Choosing moments to bound the energy of a seven-site piece of the triangular lattice in the attractive Hubbard model

The sites, with one orbital each, lie on a triangular grid:

   1
 2   3   4   5
   6       7

The nine nearest-neighbour bonds are 1–2–3–4–5, 1–3, 2–6, 3–6, 4–7 and 5–7. The Hamiltonian is H = −Σ tᵢⱼhᵢⱼ + U Σ nᵢ↑nᵢ↓, where hᵢⱼ = Σσ (c†ᵢσ cⱼσ + h.c.) hops along a bond. The hopping tᵢⱼ is −1.5 on 1–3 and 3–6, and −1 on the other bonds, with U = −6.

E₀ is the lowest energy of this finite lattice model with four electrons. Which of 11 families of constraints raise a lower bound on it most cheaply?

Bounds are rounded outwards (lower ones down, upper ones up). Unless stated otherwise, gaps and percentages come from the printed numbers.

The one-electron levels are −2.429, −1.236, −1, −0.526, 0, 1.955 and 3.236, so four free electrons close a shell below a gap of 0.236, at a total of −7.33. With the interaction, the best determinant found gives E₀ ≤ −14.60623, and a Lanczos vector of spin 0 over 441 determinants gives E₀ ≤ −15.13683. Their difference, 0.53060, serves as the correlation energy.

A ground state makes the matrix ⟨A†B⟩ positive semidefinite for A, B in any list of operators, and has ⟨A†(Σnᵢ − 4)⟩ = 0, so the least ⟨H⟩ under these conditions is a lower bound. The first list has 1, cᵢσ, nᵢ, nᵢ↑nᵢ↓, cᵢ↑cᵢ↓, the spins Sᵢ and their adjoints. Averaging over spin rotations and the four permutations of the sites that preserve H leaves 92 unknown moments, and the bound is −19.32998, which up to rounding is the free value plus U for two pairs. No state has the optimal moments found. They make site 3 empty, single and double with probabilities p₀ = 0.532, p₁ = 0.000 and p₂ = 0.468, for which Cauchy–Schwarz limits √(⟨h₁₃⟩² + ⟨h₂₃⟩² + ⟨h₃₄⟩² + ⟨h₃₆⟩²) to √(8p₁)(√p₀ + √p₂) = 0.00, yet they have √(0.971² + 0.190² + 1.298² + 0.971²) = 1.90.

At site 2 the equations of motion are
  [c₂↑, H] = c₁↑ + c₃↑ + c₆↑ − 6n₂↓c₂↑,
  [n₂↓c₂↑, H] = −6n₂↓c₂↑ + (n₂↓c₁↑ − S⁻₂c₁↓ + c†₁↓c₂↑c₂↓) + (n₂↓c₃↑ − S⁻₂c₃↓ + c†₃↓c₂↑c₂↓) + (n₂↓c₆↑ − S⁻₂c₆↓ + c†₆↓c₂↑c₂↓).
They suggest some of these 11 candidates, each taken together with adjoints, spin-rotated images and i ↔ j:
- Hubbard operators: nᵢ↓cᵢ↑ on the 7 sites
- bond hops: c†ᵢσ cⱼσ′ on the 9 bonds
- bond pairs: cᵢσ cⱼσ′ on the 9 bonds
- spin-dressed electrons: Sᶻᵢcⱼ↑ + S⁻ᵢcⱼ↓ on the 9 bonds
- pair-dressed holes: c†ⱼ↓cᵢ↑cᵢ↓ on the 9 bonds
- spin-3/2 operators: S⁺ᵢcⱼ↓ on the 9 bonds
- electron triples: cᵢ↑cᵢ↓cⱼ↑ on the 9 bonds
- distant charge dressings: nᵢcₖ↑ on the 6 pairs i, k two bonds apart
- distant pairs: cᵢσ cₖσ′ on the 6 pairs i, k two bonds apart
- two-site density matrices: ρ ⪰ 0 on the 9 bonds
- three-site density matrices: ρ ⪰ 0 on the 10 connected triples

Each round tries every candidate left. The table gives the share of the remaining gap that it closes, and in brackets the moments that it adds. Of those that close at least 2% and a third of the round's largest share, the best per added moment is kept. A row ends when its family is kept. We stop after six rounds. Figures for sets whose bounds aren't printed use unrounded values.

candidate | round 1 | round 2 | round 3 | round 4 | round 5 | round 6
Hubbard operators | 86% (34) | 78% (17)
bond hops | 84% (124) | 75% (113) | 21% (113) | 31% (88) | 11% (88) | 5% (70)
bond pairs | 0% (67) | 15% (56) | 0.4% (56) | 52% (33) | 14% (33) | 2% (23)
spin-dressed electrons | 58% (115) | 29% (98) | 20% (129) | 39% (180) | 39% (172)
pair-dressed holes | 0% (102) | 24% (91) | 35% (131)
spin-3/2 operators | 0% (95) | 15% (83) | 1% (83) | 8% (73) | 7% (73) | 11% (26)
electron triples | 0% (100) | 2% (88) | 0.1% (88) | 54% (34)
distant charge dressings | 0% (60) | 6% (60) | 18% (72) | 19% (138) | 9% (138) | 19% (192)
distant pairs | 0% (36) | 1% (36) | 0% (29) | 0% (17) | 0% (17) | 0% (17)
two-site density matrices | 46% (17)
three-site density matrices | 89% (426) | 79% (409) | 65% (398) | 81% (325) | 60% (317) | 66% (256)

round | added | moments | largest block | seconds for the kept set | E₀ ≥ | gap/correlation energy
1 | two-site density matrices | 109 | 10 | 0.1 | −17.38023 | 423%
2 | Hubbard operators | 126 | 10 | 0.1 | −15.61963 | 91%
3 | pair-dressed holes | 257 | 21 | 0.09 | −15.45303 | 60%
4 | electron triples | 291 | 21 | 0.1 | −15.28191 | 27%
5 | spin-dressed electrons | 463 | 32 | 0.3 | −15.22591 | 17%
6 | three-site density matrices | 719 | 32 | 0.6 | −15.16755 | 5.8%

The pair-dressed holes work together with the two-site density matrices: they raise the bound by under 0.001 in round 1, but by 0.529 in round 2. Once the Hubbard operators are in, the gain from three-site density matrices falls from 1.783 to 0.313. Leaving one family out of the final set multiplies its gap by 1.00 (two-site density matrices), 6.9 (Hubbard operators), 3.3 (pair-dressed holes), 1.03 (electron triples), 1.87 (spin-dressed electrons) and 2.9 (three-site density matrices).

Here are some uncertified moments of the optima found, beside the symmetry-averaged trial state's. Some spin correlations are left out.

moment | round 1 | round 2 | round 6 | trial state
⟨n₁⟩ | 0.584 | 0.595 | 0.473 | 0.461
⟨n₂⟩ | 0.611 | 0.811 | 1.124 | 1.375
⟨n₃⟩ | 1.073 | 1.180 | 1.260 | 1.319
⟨n₄⟩ | 0.548 | 0.508 | 0.379 | 0.250
⟨n₅⟩ | 0.300 | 0.155 | 0.145 | 0.067
⟨n₁↑n₁↓⟩ | 0.239 | 0.243 | 0.170 | 0.161
⟨n₂↑n₂↓⟩ | 0.269 | 0.359 | 0.510 | 0.627
⟨n₃↑n₃↓⟩ | 0.473 | 0.479 | 0.520 | 0.545
⟨n₄↑n₄↓⟩ | 0.218 | 0.211 | 0.151 | 0.093
⟨n₅↑n₅↓⟩ | 0.136 | 0.064 | 0.063 | 0.029
⟨h₁₂⟩ | −0.666 | −0.538 | −0.549 | −0.616
⟨h₁₃⟩ | −1.067 | −0.891 | −0.872 | −0.870
⟨h₂₃⟩ | −0.385 | −0.455 | −0.426 | −0.529
⟨h₃₄⟩ | −1.096 | −0.836 | −0.684 | −0.653
⟨h₄₅⟩ | −0.407 | −0.265 | −0.192 | −0.110
⟨S₁·S₂⟩ | – | – | −0.028 | −0.031
⟨S₁·S₃⟩ | – | – | −0.057 | −0.057
⟨S₂·S₃⟩ | – | – | −0.019 | −0.026
⟨S₃·S₄⟩ | – | – | −0.032 | −0.031

The mean occupations per one-electron orbital, each rounded on its own, are:

level | round 1 | round 2 | round 6 | trial state
−2.429 | 1.961 | 1.722 | 1.667 | 1.672
−1.236 | 1.547 | 1.108 | 1.100 | 1.137
−1.000 | 0.448 | 0.193 | 0.185 | 0.083
−0.526 | 0.035 | 0.465 | 0.602 | 0.678
0.000 | 0.000 | 0.381 | 0.226 | 0.215
1.955 | 0.006 | 0.061 | 0.070 | 0.052
3.236 | 0.003 | 0.070 | 0.150 | 0.163

With the multipliers checked in interval arithmetic, the families kept give −15.16755 ≤ E₀ ≤ −15.13683. For other values of U, here is the bracket with the first list and Hubbard operators, and the share of it that one more family closes.

U | −8 | −2 | 1 | 2 | 4 | 8 | 16
E₀ ≤ | −18.541 | −9.296 | −6.748 | −6.482 | −6.127 | −5.784 | −5.548
E₀ ≥ | −19.161 | −9.551 | −6.891 | −6.711 | −6.576 | −6.503 | −6.461
bond hops | 24% | 26% | 48% | 51% | 52% | 49% | 46%
bond pairs | 0% | 0% | 0.3% | 0.5% | 3% | 2% | 1%
spin-dressed electrons | 26% | 43% | 53% | 66% | 69% | 68% | 66%
pair-dressed holes | 37% | 32% | 20% | 30% | 26% | 11% | 4%
spin-3/2 operators | 0% | 0% | 0% | 0% | 0% | 0% | 0%
electron triples | 0% | 0% | 0% | 0% | 0% | 0% | 0%
distant charge dressings | 10% | 10% | 25% | 32% | 28% | 20% | 16%
distant pairs | 0% | 0% | 0% | 0% | 1% | 1% | 0.4%
two-site density matrices | 21% | 16% | 3% | 7% | 13% | 11% | 9%
three-site density matrices | 71% | 62% | 65% | 74% | 74% | 76% | 75%